Certifying the spin gap of a C₁₂H₁₀ cation with two squares in the Hubbard model

The neutral parent is C₁₂H₁₀, with the SMILES [CH2]C(=C)C1=CC2=C1C(C([CH2])=C)=C2. Its 12 carbons, numbered in that order, have one π orbital each, and the 13 bonds are 1–2–3, 4–5–…–10, 2–4, 4–7, 6–12, 8–12 and 9–11. The Hamiltonian is H = −t Σ hᵢⱼ + U Σ nᵢ↑nᵢ↓, where hᵢⱼ = Σσ (c†ᵢσ cⱼσ + h.c.) hops along a bond. Here t = 1 and U = 2, so energies are in units of t.

For 11 π electrons in this finite lattice model, E(S) is the lowest energy with total spin S. Which spin lies lowest, and by how much?

Bounds are rounded outwards (lower ones down, upper ones up). Gaps and ratios come from the rounded numbers.

The Hückel levels are ±2.576, ±1.848, ±1.494, ±0.765, ±0.368 and 0 (twice), so 11 free electrons leave an open shell, with one in the two orbitals at 0. That level is spanned by |1⟩ − |3⟩ and |10⟩ − |11⟩, which share no atom. The table has the first four of the six possible spins.

S | multiplets | free electrons | E(S) ≤ (Lanczos vector)
1/2 | 339,768 | −14.10 | −10.0372
3/2 | 283,140 | −13.73 | −10.0472
5/2 | 94,380 | −12.60 | −9.3806
7/2 | 13,728 | −10.34 | −7.8822

The trial states suggest Δ = E(1/2) − E(3/2) ≈ 0.0100, but a positive lower bound on Δ needs a lower bound on E(1/2) above −10.0472. We minimize ⟨H⟩ over moments for which ⟨A†B⟩ is a positive semidefinite matrix, and verify the dual solution in interval arithmetic. The sector enters as ⟨A†Z⟩ = 0 for Z = Σnᵢ − 11 and the total Sᶻ − S and S⁺, which annihilate a multiplet's top state. Moments are averaged over the eight permutations of the atoms that preserve H. Rung 0 draws A and B from 1, cᵢσ, nᵢ, nᵢ↑nᵢ↓, cᵢ↑cᵢ↓ and the spins Sᵢ, and each later rung adds a family, all together with adjoints, spin-rotated images and i ↔ j.

rung | added | moments | seconds | E(1/2) ≥ | E(3/2) ≥ | Δ ≥ | Δ ≤
0 | – | 341 and 341 | 0.8 | −14.1002 | −13.7326 | −4.0530 | 3.6954
1 | nᵢ↓cᵢ↑ on the 12 atoms | 487 and 487 | 0.9 | −11.0144 | −10.6779 | −0.9672 | 0.6407
2 | Sᶻᵢcⱼ↑ + S⁻ᵢcⱼ↓ on the 13 bonds | 1093 and 1093 | 4.8 | −10.5587 | −10.3676 | −0.5115 | 0.3304
3 | Sᶻᵢcₖ↑ + S⁻ᵢcₖ↓ on the 16 pairs i, k two bonds apart | 2351 and 2351 | 27 | −10.3643 | −10.2541 | −0.3171 | 0.2169
4 | nᵢcⱼ↑ on the 13 bonds | 3634 and 3634 | 87 | −10.3392 | −10.2236 | −0.2920 | 0.1864
5 | c†ᵢσ cⱼσ′ and cᵢσ cⱼσ′ on the 13 bonds | 4301 and 4301 | 134 | −10.3352 | −10.2185 | −0.2880 | 0.1813

No rung proves Δ > 0: the last leaves 0.2980 between the bounds on E(1/2), which is 30 times the expected gap. The differences of each rung's two lower bounds, −0.3365, −0.1911, −0.1102, −0.1156 and −0.1167 from rung 1 on, are only estimates, and rungs 1, 2, 3, 4 and 5 have the sign opposite to the trial states'.

Fixing Sᶻ = 1/2 alone could never prove this order, since the quartet has such a component too. At rung 2 the bound with no condition on the spin is −10.5730, against −10.5587 for S = 1/2.

Some uncertified moments at rung 5, beside the symmetry-averaged trial states', are:

moment | S = 1/2, optimum | S = 1/2, trial | S = 3/2, optimum | S = 3/2, trial
⟨Sᶻ₁⟩ | 0.123 | 0.016 | 0.291 | 0.301
⟨Sᶻ₂⟩ | −0.022 | −0.001 | −0.048 | −0.060
⟨Sᶻ₄⟩ | 0.007 | 0.023 | 0.040 | 0.038
⟨Sᶻ₅⟩ | 0.006 | 0.062 | 0.067 | 0.042
⟨Sᶻ₆⟩ | 0.010 | 0.080 | 0.068 | 0.090
⟨Sᶻ₇⟩ | 0.017 | 0.186 | 0.147 | 0.168
⟨h₁₂⟩ | 1.161 | 1.171 | 1.143 | 1.171
⟨h₂₄⟩ | 0.835 | 0.803 | 0.859 | 0.802
⟨h₄₅⟩ | 0.937 | 1.072 | 0.996 | 1.074
⟨h₄₇⟩ | 1.069 | 0.939 | 0.959 | 0.944
⟨h₅₆⟩ | 1.170 | 1.072 | 1.077 | 1.072
⟨h₆₇⟩ | 0.382 | 0.527 | 0.540 | 0.533
electrons per orbital at −0.765 | 1.763 | 1.857 | 1.731 | 1.888
electrons per orbital at −0.368 | 1.446 | 1.005 | 1.126 | 0.986
electrons per orbital at 0.000 | 0.820 | 1.000 | 0.973 | 1.000
electrons per orbital at 0.368 | 0.137 | 0.087 | 0.165 | 0.073
electrons per orbital at 0.765 | 0.080 | 0.084 | 0.094 | 0.088

For other values of U the first rungs give these lower bounds on Δ.

U | E(3/2) ≤ | E(1/2) ≤ | difference | rung 1 | rung 2 | rung 3
1 | −11.702 | −11.835 | −0.133 | −0.542 | −0.331 | −0.234
4 | −7.709 | −7.712 | −0.003 | −1.660 | −0.890 | −0.599
8 | −5.424 | −5.448 | −0.024 | −2.217 | −1.182 | −0.847
16 | −3.956 | −3.963 | −0.007 | −2.328 | −1.165 | −0.850